48 particles with the logarithmic repulsion −ln r in a periodic 2D cell

48 identical classical particles lie in a periodic cell of area 48, which is a 60° rhombus. They and their images interact by v(r) = −ln r, in a uniform neutralizing background. Enclose e₀, the least value of the energy per particle e.

Bounds, including the one on the difference from the infinite crystal, are rounded outwards (lower ones down, upper ones up). Gaps come from the printed bounds.

The edges are 7.445, 7.445, and the wave exp(2πik·x) with indices (n₁ n₂) has k² = q/41.569, where q = n₁² + n₂² − n₁n₂. Take Ewald's split v = s + w with s = ½E₁(πr²), and let a hat denote the Fourier transform. Then e = b + ½ Σ s(r) + ½ Σ m ŵ(k). The first sum is over a particle's partners and images, averaged over particles, and the second over k ≠ 0, with m = |Σ exp(2πik·x)|²/2304. The constant is b = [−ŝ(0) − w(0)]/2 = −0.6804863877. Both sums are nonnegative, so e₀ ≥ −0.6805.

A Bravais lattice fits if its reciprocal basis has integer indices with determinant ±48. The best found are:
basis | q | first three r (partners) | ½ Σ s | ½ Σ m ŵ | e, at most
(4 8) (4 −4) | 48, 48 | 1.075 (6), 1.861 (6), 2.149 (6) | 0.0089343196 | 0.0109933539 | −0.660558714
(1 7) (7 1) | 43, 43 | 1.017 (4), 1.241 (2), 1.612 (2) | 0.01023 | 0.01277 | −0.65748
(5 7) (4 −4) | 39, 48 | 0.969 (2), 1.075 (2), 1.231 (2) | 0.010727 | 0.013478 | −0.65628
(7 3) (2 −6) | 37, 52 | 0.943 (2), 1.118 (2), 1.211 (2) | 0.0114440 | 0.0145025 | −0.65453
None of 304 numerical descents beats the first.

Following Delsarte and Yudin, move a function g(x) = Σ g_k cos(2πk·x)/48 from the first sum to the second. Both stay nonnegative if g lies below s summed over images and g_k ≥ −ŵ(k), and the bound rises by [g₀ − g(0)]/2. Linear programs find g, and Taylor bounds on boxes prove the inequality. Gaps are relative to the 0.0199 between b and the upper bound. Unused waves have g_k = 0, so their ½ Σ m ŵ is dropped, which is listed for the best trial on the same scale. The relaxed (dual) optimum can give an unused wave an impossible m ≤ −0.002, and the first with k² < 5.5 is named.
q up to | waves | lower bound | gap | dropped | violated | seconds
13 | 54 | −0.6783 | 89% | 55% | m(4 4) = −0.37 | 0.2
27 | 96 | −0.6740 | 68% | 55% | m(6 4) = −0.28 | 0.2
43 | 162 | −0.6718 | 56% | 55% | m(9 5) = −0.0072 | 0.2
93 | 348 | −0.6606304 | 0.36% | under 0.1% | m(11 8) = −0.17 | 0.8 (second of two passes)
139 | 510 | −0.66056257 | 0.019% | under 0.1% | – | 0.6
208 | 756 | −0.660558782 | 0.00034% | under 0.1% | – | 0.8 (second of two passes)
So −0.660558782 ≤ e₀ ≤ −0.660558714. The smallest gaps also reflect the solver's tolerance, which tightens from row to row.

Some waves of the best certificate, with m averaged over those related by symmetry (uncertified; 0 means zero within the solvers' tolerance):
indices | number | q | k | ŵ | ŵ + g_k | m, relaxed | m, trial
(1 1) | 6 | 1 | 0.155 | 6.13 | 6.12 | 0 | 0
(2 1) | 6 | 3 | 0.269 | 1.76 | 1.74 | 0 | 0
(2 2) | 6 | 4 | 0.310 | 1.22 | 1.21 | 0 | 0
(5 5) | 6 | 25 | 0.776 | 0.0400 | 0.0230 | 0 | 0
(6 3) | 6 | 27 | 0.806 | 0.0318 | 0.0157 | 0 | 0
(6 4) | 12 | 28 | 0.821 | 0.0285 | 0.0132 | 0 | 0
(6 5) | 12 | 31 | 0.864 | 0.0205 | 0.00736 | 0 | 0
(6 6) | 6 | 36 | 0.931 | 0.0121 | 0.00216 | 0 | 0
(7 4) | 12 | 37 | 0.943 | 0.0109 | 0.0013 | 0 | 0
(7 5) | 12 | 39 | 0.969 | 0.00890 | 0.00066 | 0 | 0
(7 6) | 12 | 43 | 1.017 | 0.00597 | 4.0×10⁻⁷ | 0 | 0
(8 4) | 6 | 48 | 1.075 | 0.00366 | 0 | 1 | 1
(7 7) | 6 | 49 | 1.086 | 0.00333 | 4.6×10⁻⁷ | 0 | 0
(8 5) | 12 | 49 | 1.086 | 0.00333 | 1.0×10⁻⁷ | 0 | 0
(8 6) | 12 | 52 | 1.118 | 0.00250 | 3.4×10⁻⁶ | 0 | 0
(8 7) | 12 | 57 | 1.171 | 0.00156 | 0.00034 | 0 | 0
(9 5) | 12 | 61 | 1.211 | 0.00108 | 0.00073 | 0 | 0
(9 6) | 12 | 63 | 1.231 | 0.000898 | 0.00088 | 0 | 0
(8 8) | 6 | 64 | 1.241 | 0.000820 | 0.00077 | 0 | 0
(9 7) | 12 | 67 | 1.270 | 0.000624 | 0.00087 | 0 | 0

The infinite triangular crystal has e = −0.660558714. The trial matches that, and nothing in this cell is more than 6.8×10⁻⁸ lower.